Thermal magnetization of the spin-½ transverse-field Ising antiferromagnet on the chain at T = 5

The infinite chain has a site at each integer. Bonds join sites that differ by 1. Each site has Pauli matrices X, Y, Z, and H is the sum of XᵢXⱼ over bonds and −3 Zᵢ over sites. Bound ⟨Z₁⟩, where spin 1 is on the site at 0, in any equilibrium state at temperature T = 5 that has all of H's symmetries.

Bounds are rounded outwards (lower ones down, upper ones up), unless marked "about". Gaps come from the printed numbers.

In equilibrium no local operator a can lower the free energy, which gives the energy–entropy balance ⟨a†[H,a]⟩/T ≥ ⟨a†a⟩ ln(⟨a†a⟩/⟨aa†⟩). The right side is convex, and so at least its tangent (1 + t)⟨a†a⟩ − c⟨aa†⟩ whenever c ≥ eᵗ.

Let spins 2, 3 and 4 be those at positions 1, −1 and 2. Then [H, X₁] = −6iY₁ and [H, Z₁] = −2iY₁X₂ − 2iY₁X₃, and so on. Symmetry, with complex conjugation, reduces the averages needed below to m₁ = ⟨Z₁⟩, m₂ = ⟨X₁X₂⟩, m₃ = ⟨Y₁Y₂⟩, m₄ = ⟨Z₁Z₂⟩, m₅ = ⟨X₂X₃⟩ and m₆ = ⟨Z₁X₂X₃⟩. Each inequality is scaled to whole numbers.

For a lower bound:
a = X₁X₂ + Y₁Y₂ − Z₁Z₂ has ⟨a†a⟩ = 3 + 2m₂ + 2m₃ − 2m₄, ⟨aa†⟩ = 3 + 2m₂ + 2m₃ − 2m₄ and ⟨a†[H,a]⟩ = −8m₂ − 8m₅, and with t = 0, c = 1 gives −m₂ − m₅ ≥ 0.
a = Z₂ − iX₁Y₂ + iY₁X₂ − Z₁ has ⟨a†a⟩ = 4 − 4m₂ − 4m₃ − 4m₄, ⟨aa†⟩ = 4 + 4m₂ + 4m₃ − 4m₄ and ⟨a†[H,a]⟩ = 8 − 16m₂ − 8m₃ − 8m₄ + 8m₅, and with t = 1/2, c = 5/3 gives 17 + 71m₂ + 83m₃ − 17m₄ + 12m₅ ≥ 0.
a = X₂ + iY₂ has ⟨a†a⟩ = 2 − 2m₁, ⟨aa†⟩ = 2 + 2m₁ and ⟨a†[H,a]⟩ = −12 + 12m₁ − 4m₂, and with t = −1, c = 3/8 gives −33 + 63m₁ − 16m₂ ≥ 0.
a = X₂ + iY₂ + X₁ + iY₁ has ⟨a†a⟩ = 4 − 4m₁ + 2m₂ + 2m₃, ⟨aa†⟩ = 4 + 4m₁ + 2m₂ + 2m₃ and ⟨a†[H,a]⟩ = −24 + 20m₁ − 20m₂ − 12m₃ + 4m₄ − 4m₆, and with t = −1, c = 3/8 gives −66 + 110m₁ − 65m₂ − 33m₃ + 16m₄ − 16m₆ ≥ 0.
Stationarity, ⟨[H, X₁Y₂]⟩ = 0, gives m₁ + 3m₂ − 3m₃ + m₆ = 0.
Added with weights 35, 3, 8, 3, 48, these make −411 + 882m₁ − m₂ + 6m₃ − 3m₄ + m₅ ≥ 0. As no m exceeds 1 in size, m₁ ≥ 200/441, about 0.454.

For an upper bound:
a = X₂ − iY₂ has ⟨a†a⟩ = 2 + 2m₁, ⟨aa†⟩ = 2 − 2m₁ and ⟨a†[H,a]⟩ = 12 + 12m₁ − 4m₂, and with t = 3/2, c = 9/2 gives 16 − 29m₁ − 2m₂ ≥ 0.
As no m exceeds 1 in size, m₁ ≤ 18/29, about 0.621.

Imposing this for every a on k connected sites, at 12 equally spaced t up to ±1.375, with stationarity and positive density matrices on k + 1 sites, is a semidefinite program. Gaps are relative to a 14-site cluster's uncertified 0.53.
k | shapes of k sites | unknown averages | m₁ ≥ | m₁ ≤ | gap | time
1 | 1 | 4 | 0.351 | 0.601 | 47% | 0.3 s
2 | 1 | 12 | 0.494 | 0.544 | 9.4% | 0.1 s
3 | 1 | 37 | 0.512 | 0.537 | 4.7% | 0.8 s
4 | 1 | 123 | 0.518 | 0.534 | 3.0% | 35 s

At k = 3, the range is [−0.975, 0.975] without the balance inequalities, [0.512, 0.975] with only the negative t, [0.362, 0.537] with only the positive t, and [0.511, 0.541] with four t up to ±1.125. Leaving out stationarity gives [0.502, 0.541]. At other temperatures, with the t spaced to suit, it is [0.147, 0.150] at T = 20, [0.285, 0.293] at T = 10, [0.767, 0.820] at T = 5/2 and [0.907, 0.959] at T = 5/4.